Borromean windows of AABC and its parts, in exponential wells

Particles move in the three-dimensional continuum at zero total momentum, with H = Σkᵢpᵢ² + gΣxᵢⱼ v(rᵢⱼ), p = −i∇ and v(r) = −exp(−r). Here k = ħ²/2m is 1/3 for A, 1 for B and 1/10 for C, and x is 0.5 for AA, 1 for AB, 0.23 for AC and 0 for BC. Like particles are bosons. For AAB, AAC, ABC and AABC, numbered as written, bound the critical g above which H has negative spectrum. Which can be bound while none of their parts is?

Bounds are rounded outwards (lower ones down, upper ones up), which can only narrow a proved window. The table's ratios come from the printed bounds, and are also rounded outwards.

Counting nodes at zero energy shows that p² + gv first binds at g₀ ∈ [1.4457, 1.4458]. So a pair binds at g₀(kᵢ + kⱼ)/x, which is in [1.927, 1.928] for AA, [1.927, 1.928] for AB and [2.723, 2.724] for AC.
If the kinetic energy T is at least Σaᵢⱼpᵢⱼ², with each pᵢⱼ conjugate to rᵢⱼ, then H ≥ 0 for g ≤ g₀ min(a/x). The naive shares (kᵢ + kⱼ)/(number of bodies − 1) drop each pair's overall motion, and Hall and Post's (kᵢ + kⱼ)(mᵢ + mⱼ)/Σm do not. Better still, take a simplex with squared edges Dᵢⱼ, put (Dⱼₗ − Dᵢₗ)/2Dᵢⱼ of each spectator's pₗ into pᵢⱼ, match T whenever pᵢ = −pⱼ and the rest vanish, and tune D until a is nearly proportional to x or, where that would collapse the simplex, until one D is 30 times another. Shares and their equations are exact rationals, used unrounded, and decimals of a/x are rounded down. In the other direction, a trial state has negative energy above g = ⟨T⟩/⟨−Σxv⟩.

AAB. For AA and AB, the naive a/x = (2/3, 2/3) gives 0.963, and Hall and Post's (8/7, 16/21) gives 1.101. Edges D₁₂ = 8 and D₁₃ = 11 give p₁₂ = (p₁ − p₂)/2 and p₁₃ = (p₁ − p₃)/2 + (3/22)p₂. Matching needs
a₁₂ + (32/121) a₁₃ = 2/3
(1/4) a₁₂ + (170/121) a₁₃ = 4/3
so T = (106/243) p₁₂² + (847/972) (p₁₃² + p₂₃²). Now a/x ≥ (0.8724, 0.8713), and nothing binds up to 1.259. A Gaussian with ⟨r²⟩ ≈ (12.2, 16.2) has ⟨T⟩ ≤ 0.3232 and ⟨Σxv⟩ ≤ −0.1692, so its energy is negative from g = 1.911.

AAC. For AA and AC, the naive a/x = (2/3, 0.9420) gives 0.963, and Hall and Post's (1/2, 1.530) gives only 0.722. Edges D₁₂ = 21 and D₁₃ = 20 give p₁₂ = (p₁ − p₂)/2 and p₁₃ = (p₁ − p₃)/2 − (1/40)p₂. Matching needs
a₁₂ + 0.5513 a₁₃ ≈ 0.6667
(1/4) a₁₂ + 1.2256 a₁₃ ≈ 0.4333
so T ≈ 0.5315 p₁₂² + 0.2451 (p₁₃² + p₂₃²). Now a/x ≥ (1.063, 1.065), and nothing binds up to 1.536. A Gaussian with ⟨r²⟩ ≈ (15.4, 14.8) has ⟨T⟩ ≤ 0.1526 and ⟨Σxv⟩ ≤ −0.06558, so its energy is negative from g = 2.327.

ABC. For AB and AC, the naive a/x = (2/3, 0.9420) gives 0.963, and Hall and Post's (8/21, 1.749) gives only 0.550. Edges D₁₂ = 115, D₁₃ = 3392 and D₂₃ = 3450 give p₁₂ = (p₁ − p₂)/2 + (29/115)p₃, p₁₃ = (p₁ − p₃)/2 + (3335/6784)p₂ and p₂₃ = (p₂ − p₃)/2 + (3277/6900)p₁. Matching needs
a₁₂ + (7.1×10⁻⁵) a₁₃ + 0.00063 a₂₃ ≈ 1.333
0.0614 a₁₂ + a₁₃ + 0.9505 a₂₃ ≈ 0.4333
0.5658 a₁₂ + 0.9833 a₁₃ + a₂₃ ≈ 1.1
so T ≈ 1.333 p₁₂² + 0.3500 p₁₃² + 0.001479 p₂₃². Now a/x ≥ (1.333, 1.521), and nothing binds up to 1.927.

AABC. For AA, AB and AC, the naive a/x = (4/9, 4/9, 0.6280) gives 0.642, and Hall and Post's (8/17, 0.3137, 1.440) gives only 0.453. Edges D₁₂ = 37, D₁₃ = 55, D₁₄ = 48 and D₃₄ = 74 give p₁₂ = (p₁ − p₂)/2, p₁₃ = (p₁ − p₃)/2 + (9/55)p₂ + (13/55)p₄, p₁₄ = (p₁ − p₄)/2 + (11/96)p₂ + (19/96)p₃ and p₃₄ = (p₃ − p₄)/2 − (7/148)(p₁ + p₂). Matching needs
a₁₂ + 0.2263 a₁₃ + 0.2971 a₁₄ ≈ 0.6667
(1/4) a₁₂ + 1.4404 a₁₃ + 0.0982 a₁₄ + 0.2995 a₃₄ ≈ 1.333
(1/4) a₁₂ + 0.0748 a₁₃ + 1.3777 a₁₄ + 0.2049 a₃₄ ≈ 0.4333
1.0845 a₁₃ + 0.9742 a₁₄ + a₃₄ ≈ 1.1
so T ≈ 0.4196 p₁₂² + 0.8392 (p₁₃² + p₂₃²) + 0.1925 (p₁₄² + p₂₄²) + 0.002393 p₃₄². Now a/x ≥ (0.8391, 0.8392, 0.8368), and nothing binds up to 1.209. A Gaussian with ⟨r²⟩ ≈ (11.7, 16.5, 15.1, 22.6) has ⟨T⟩ ≤ 0.3677 and ⟨Σxv⟩ ≤ −0.1998, so its energy is negative from g = 1.841.

Sums of correlated Gaussians (their number and time in brackets) give upper bounds. A cluster also has negative spectrum once any part of it does, which gives the better upper bound 1.928 for ABC (from AB). The last column is the critical g relative to the g at which one of the cluster's pairs first binds, so it is at most 1.
cluster | critical g ≥ | ≤, small basis | ≤, large basis | ratio
AAB | 1.259 | 1.526 (8, 0.1 s) | 1.514 (32, 1.4 s) | [0.653, 0.786]
AAC | 1.536 | 1.848 (8, 0.1 s) | 1.829 (32, 1.5 s) | [0.796, 0.950]
ABC | 1.927 | 1.935 (8, 0.1 s) | 1.931 (32, 0.5 s) | [0.999, 1.000]
AABC | 1.209 | 1.513 (10, 0.3 s) | 1.493 (48, 6.7 s) | [0.627, 0.775]
AAB is bound with no bound part for 1.514 < g ≤ 1.927. AAC is bound with no bound part for 1.829 < g ≤ 1.927. For ABC no window below the pair's 1.927 is proved. AABC has negative spectrum before any pair does, but AAB is only excluded up to 1.259, so which of them binds first is undecided.